Two-electron density-matrix bounds for SBr₂ with Br1–S–Br2 at 165°, (14e, 9o)

The model geometry is C2v, with these bond lengths in Å: each S–Br 2.20. Angle: Br1–S–Br2 105°. From there the angle Br1–S–Br2 is set to 165°. H is the Coulomb Hamiltonian of 14 electrons in the 9 natural orbitals of a ¹A₁ CASSCF/cc-pVDZ solution, with 36 inner orbitals (15 a₁, 4 a₂, 5 b₁, 12 b₂) kept full. This finite model is defined by its integrals in double precision, and its lower bounds say nothing about the continuum.

Orbitals (C2v labels; main atomic weights):
1 (b₁): π(S–Br); Br 4p 67%, S 3p 33%
2 (a₂): nonbonding π; Br 4p 100%
3 (b₂): σ(S–Br); Br 4p 83%, S 3p 16%
4 (a₁): σ*(S–Br); Br 4p 69%, S 3s 23%
5 (b₁): π*(S–Br); S 3p 66%, Br 4p 33%
6 (b₂): σ(S–Br); Br 4p 73%, S 3p 25%
7 (a₁): nonbonding; Br 4p 49%, S 3p 48%
8 (a₁): in-plane π*(S–Br); Br 4p 48%, S 3p 46%
9 (b₂): σ*(S–Br); S 3p 53%, Br 4p 41%

The determinant Φ with occupations |222222200⟩ lies at −5542.1849 hartree. E is H's lowest singlet eigenvalue, in millihartree (mEh) from there, and −E will be called the correlation energy. How closely does each positivity condition bound E, and what does it forbid?

Energy bounds are rounded outwards (lower ones down, upper ones up). The gaps and percentages that follow come from the printed numbers, and are rounded down where marked ≥.

⟨H⟩ is linear in the one- and two-electron density matrices (the moments), so its minimum under conditions that every state obeys is a lower bound, here certified in interval arithmetic. The minimizing moments are called the optimum. With annihilators a, occupations n = a†a and their total N, ⟨B†B⟩ ≥ 0 for any linear combination B of monomials aa (D), a†a† (Q) or a†a (G). For aaa (T1) or a†aa (T2), the three-electron terms cancel in ⟨B†B + BB†⟩ ≥ 0. The moments are spin-invariant, and obey the sum rules ⟨X(N − 14)⟩ = ⟨XS_z⟩ = 0 for X = 1 or a†a. So the 14 electrons form 28 singlet and 63 triplet pairs, and the 4 holes 3 and 3. The 492 distinct moments fill blocks of these sizes.
operators | A₁ | A₂ | B₁ | B₂
D, Q, spin 0 | 16 | 9 | 9 | 11
D, Q, spin 1 | 7 | 9 | 9 | 11
G, spin 0 | 23 | 18 | 18 | 22
G, spin 1 | 23 | 18 | 18 | 22
T1, spin 1/2 | 62 | 58 | 58 | 62
T1, spin 3/2 | 19 | 25 | 21 | 19
T2, spin 1/2 | 189 | 175 | 176 | 189
T2, spin 3/2 | 81 | 83 | 79 | 81

H couples Φ by V = 68 mEh to a function with occupations |222222020⟩ that lies Δ = 251 above it, so those two alone reach about Δ/2 − √(V² + Δ²/4) = −17. Full CI (151 ¹A₁ functions) gives a state Ψ with the leading weights |222222200⟩ 0.880, |222222020⟩ 0.037, |222221111⟩ 0.024, |222202220⟩ 0.020, |222220220⟩ 0.0094, |222121211⟩ 0.0070 and occupations 1.999, 1.999, 1.989, 1.984, 1.958, 1.938, 1.886, 0.186, 0.062. Ψ proves E ≤ −64.337 and is numerically exact, so a lower bound's gap to that is its own slack. Among cheaper upper bounds, CISD (37 functions) gives −59.4 and CISDT (93 functions) gives −62.62.

In the ladder, Pauli caps each spin orbital at one electron. An eigenvalue is the least value of a condition's mean square over B with coefficients of norm 1, and the last column has those below −10⁻⁵ of the next two conditions, at each optimum.
conditions | E ≥ | gap | gap over −E | seconds | eigenvalues
D | −10382 | 10317.663 | 16037% | 0.07 | Q −6.0, G −42
D+Pauli | −8412 | 8347.663 | 12975% | 0.06 | Q −1.0, G −11
DQ | −168.0 | 103.663 | 161% | 0.08 | G −0.29, T1 −0.12
DG | −128.9 | 64.563 | 100% | 0.1 | Q −0.32, T1 −0.29
DQG | −68.08 | 3.743 | 5.8% | 0.2 | T1 −0.0035, T2 −0.0078
DQG+T1 | −67.71 | 3.373 | 5.2% | 0.4 | T2 −0.0056
DQG+T2 | −64.565 | 0.228 | 0.35% | 3.1 | –
DQG+T1+T2 | −64.565 | 0.228 | 0.35% | 3.5 | –

D alone lets orbital 6 [σ(S–Br)] hold 6.13 electrons, and Pauli closes 19% of the D gap.

The D+Pauli optimum violates Q, for example on orbitals 1 [π(S–Br)] and 2 [nonbonding π]. For B = a†₁↑a†₂↑, B†B = (1−n₁↑)(1−n₂↑) = 1 − n₁↑ − n₂↑ + n₁↑n₂↑ has the rounded mean 0.000 in Ψ, but −0.823 in that optimum. In all, Q closes 99% of the D+Pauli gap. Imposing this inequality alone gains next to nothing. All of Q on these 2 orbitals gives E ≥ −8274, or 1.7% of the gain from Q.

The DQ optimum violates G, for example on orbital 9 [σ*(S–Br)]. For B = a†₉↑a₉↓, B†B = (1−n₉↑)n₉↓ = n₉↓ − n₉↑n₉↓ has the mean 0.019 in Ψ, but −0.054 in that optimum. In all, G closes 96% of the DQ gap. Imposing this inequality alone gives E ≥ −165.4, or 2.6% of the gain from G.

The DG optimum violates Q, for example on orbitals 2 [nonbonding π] and 5 [π*(S–Br)]. Take B₁ = a†₅↑a†₅↓ and B₂ = a†₂↑a†₂↓.
rounded mean of | Ψ | DG
B₁†B₁ = (1−n₅↑)(1−n₅↓) = 1 − n₅↑ − n₅↓ + n₅↑n₅↓ | 0.020 | 0.150
B₂†B₂ = (1−n₂↑)(1−n₂↓) = 1 − n₂↑ − n₂↓ + n₂↑n₂↓ | 0.000 | 0.020
B₁†B₂ = a₅↓a₅↑a†₂↑a†₂↓ = a†₂↑a†₂↓a₅↓a₅↑ | 0.000 | −0.147
In the last column the cross term's size exceeds the Cauchy–Schwarz limit √(0.150×0.020) = 0.055. For B = B₁ + B₂, ⟨B†B⟩ = 0.150 + 0.020 − 2×0.147 = −0.124, against 0.020 in Ψ. In all, Q closes 94% of the DG gap. Imposing this 2×2 block alone gives E ≥ −127.3, or 2.6% of the gain from Q. All of Q on these 2 orbitals gives E ≥ −125.9, or 4.9% of that gain.

T1 closes 9.9% of the DQG gap. Its eigenvalue −0.0035 at that optimum belongs to B = 0.62 a₉↓a₉↑a₃↑ + 0.59 a₉↓a₉↑a₆↑ + 0.27 a₉↑a₈↓a₄↑ + 0.21 a₈↓a₈↑a₆↑ − 0.15 a₉↑a₈↑a₄↓ + …

The DQG optimum violates T2, for example on orbitals 6 [σ(S–Br)], 7 [nonbonding], 8 [in-plane π*(S–Br)] and 9 [σ*(S–Br)]. Take B₁ = a†₇↓a₈↑a₆↑, B₂ = a†₆↓a₈↑a₇↑ and B₃ = a†₈↓a₉↑a₈↑ (braces are anticommutators).
rounded mean of | Ψ | DQG
{B₁†, B₁} = n₆↑(1−n₇↓)n₈↑ + (1−n₆↑)n₇↓(1−n₈↑) = n₇↓ − n₆↑n₇↓ + n₆↑n₈↑ − n₇↓n₈↑ | 0.0419 | 0.0490
{B₂†, B₂} = (1−n₆↓)n₇↑n₈↑ + n₆↓(1−n₇↑)(1−n₈↑) | 0.0148 | 0.0114
{B₃†, B₃} = n₈↑(1−n₈↓)n₉↑ + (1−n₈↑)n₈↓(1−n₉↑) | 0.0078 | 0.0078
{B₁†, B₂} = −[n₈↑ + (1−n₈↑)]a†₆↑a†₆↓a₇↓a₇↑ = −a†₆↑a†₆↓a₇↓a₇↑ | −0.0215 | −0.0206
{B₁†, B₃} = −[n₈↑ + (1−n₈↑)]a†₆↑a†₈↓a₉↑a₇↓ = −a†₆↑a†₈↓a₉↑a₇↓ | 0.0023 | 0.0036
{B₂†, B₃} = −[n₈↑ + (1−n₈↑)]a†₇↑a†₈↓a₉↑a₆↓ = −a†₇↑a†₈↓a₉↑a₆↓ | −0.0049 | −0.0068
For B = B₁ + 3B₂ + 2B₃, the last column gives ⟨B†B + BB†⟩ = 0.0490 + 9×0.0114 + 4×0.0078 − 6×0.0206 + 4×0.0036 − 12×0.0068 = −0.0080, against 0.0277 in Ψ. In all, T2 closes 94% of the DQG gap. Imposing this 3×3 block alone gains next to nothing. All of T2 on these 4 orbitals gives E ≥ −67.82, or 7.4% of the gain from T2.

The DQG+T1 optimum violates T2, for example on orbitals 6 [σ(S–Br)], 7 [nonbonding], 8 [in-plane π*(S–Br)] and 9 [σ*(S–Br)]. Take B₁ = a†₇↓a₈↑a₆↑, B₂ = a†₆↓a₈↑a₇↑, B₃ = a†₇↓a₉↑a₇↑ and B₄ = a†₈↓a₉↑a₈↑.
rounded mean of | Ψ | DQG+T1
{B₁†, B₁} = n₆↑(1−n₇↓)n₈↑ + (1−n₆↑)n₇↓(1−n₈↑) = n₇↓ − n₆↑n₇↓ + n₆↑n₈↑ − n₇↓n₈↑ | 0.04194 | 0.04788
{B₂†, B₂} = (1−n₆↓)n₇↑n₈↑ + n₆↓(1−n₇↑)(1−n₈↑) | 0.01482 | 0.01164
{B₃†, B₃} = n₇↑(1−n₇↓)n₉↑ + (1−n₇↑)n₇↓(1−n₉↑) | 0.01211 | 0.01150
{B₄†, B₄} = n₈↑(1−n₈↓)n₉↑ + (1−n₈↑)n₈↓(1−n₉↑) | 0.00783 | 0.00922
{B₁†, B₂} = −[n₈↑ + (1−n₈↑)]a†₆↑a†₆↓a₇↓a₇↑ = −a†₆↑a†₆↓a₇↓a₇↑ | −0.02153 | −0.02097
{B₁†, B₃} = [(1−n₇↓) + n₇↓]a†₆↑a†₈↑a₉↑a₇↑ = a†₆↑a†₈↑a₉↑a₇↑ | 0.01736 | 0.01923
{B₁†, B₄} = −[n₈↑ + (1−n₈↑)]a†₆↑a†₈↓a₉↑a₇↓ = −a†₆↑a†₈↓a₉↑a₇↓ | 0.00233 | 0.00312
{B₂†, B₃} = −[n₇↑ + (1−n₇↑)]a†₇↓a†₈↑a₉↑a₆↓ = −a†₇↓a†₈↑a₉↑a₆↓ | −0.00871 | −0.00668
{B₂†, B₄} = −[n₈↑ + (1−n₈↑)]a†₇↑a†₈↓a₉↑a₆↓ = −a†₇↑a†₈↓a₉↑a₆↓ | −0.00494 | −0.00608
{B₃†, B₄} = [n₉↑ + (1−n₉↑)]a†₇↑a†₈↓a₈↑a₇↓ = a†₇↑a†₈↓a₈↑a₇↓ | 0.00033 | 0.00208
For B = 3B₁ + 5B₂ − 2B₃ + 3B₄, the last column gives ⟨B†B + BB†⟩ = 9×0.04788 + 25×0.01164 + 4×0.01150 + 9×0.00922 − 30×0.02097 − 12×0.01923 + 18×0.00312 + 20×0.00668 − 30×0.00608 − 12×0.00208 = −0.02656, against 0.07663 in Ψ. In all, T2 closes 93% of the DQG+T1 gap. Imposing this 4×4 block alone gains next to nothing. All of T2 on these 4 orbitals gives E ≥ −67.52, or 6.0% of the gain from T2.

The optima's moments, here and above, are uncertified. In this selection, n with no arrow counts both spins, and S is an orbital's spin.
rounded mean of | Ψ | DQG+T1+T2 | DQG+T1 | DQG | DQ
n₁ | 1.999 | 1.999 | 1.998 | 1.998 | 1.938
n₂ | 1.999 | 1.999 | 1.998 | 1.998 | 1.936
n₃ | 1.989 | 1.989 | 1.986 | 1.985 | 1.936
n₄ | 1.984 | 1.984 | 1.980 | 1.980 | 1.881
n₅ | 1.958 | 1.956 | 1.946 | 1.951 | 1.583
n₆ | 1.938 | 1.937 | 1.936 | 1.935 | 1.897
n₇ | 1.886 | 1.885 | 1.877 | 1.874 | 1.864
n₈ | 0.186 | 0.189 | 0.211 | 0.208 | 0.779
n₉ | 0.062 | 0.063 | 0.069 | 0.069 | 0.187
a†₈↑a†₈↓a₇↓a₇↑ | −0.184 | −0.183 | −0.195 | −0.196 | −0.102
a†₈↑a†₈↓a₅↓a₅↑ | −0.133 | −0.136 | −0.148 | −0.141 | −0.213
a†₈↑a†₈↓a₆↓a₆↑ | −0.092 | −0.092 | −0.082 | −0.079 | −0.048
S₆·S₇ | −0.018 | −0.018 | −0.020 | −0.021 | −0.040
S₈·S₉ | −0.015 | −0.015 | −0.015 | −0.015 | 0.025

So −64.565 ≤ E ≤ −64.337. CISD provably holds at least 59.4/68.08 ≥ 87.2% of the correlation energy by DQG, and 59.4/64.565 ≥ 92.0% by DQG+T1+T2.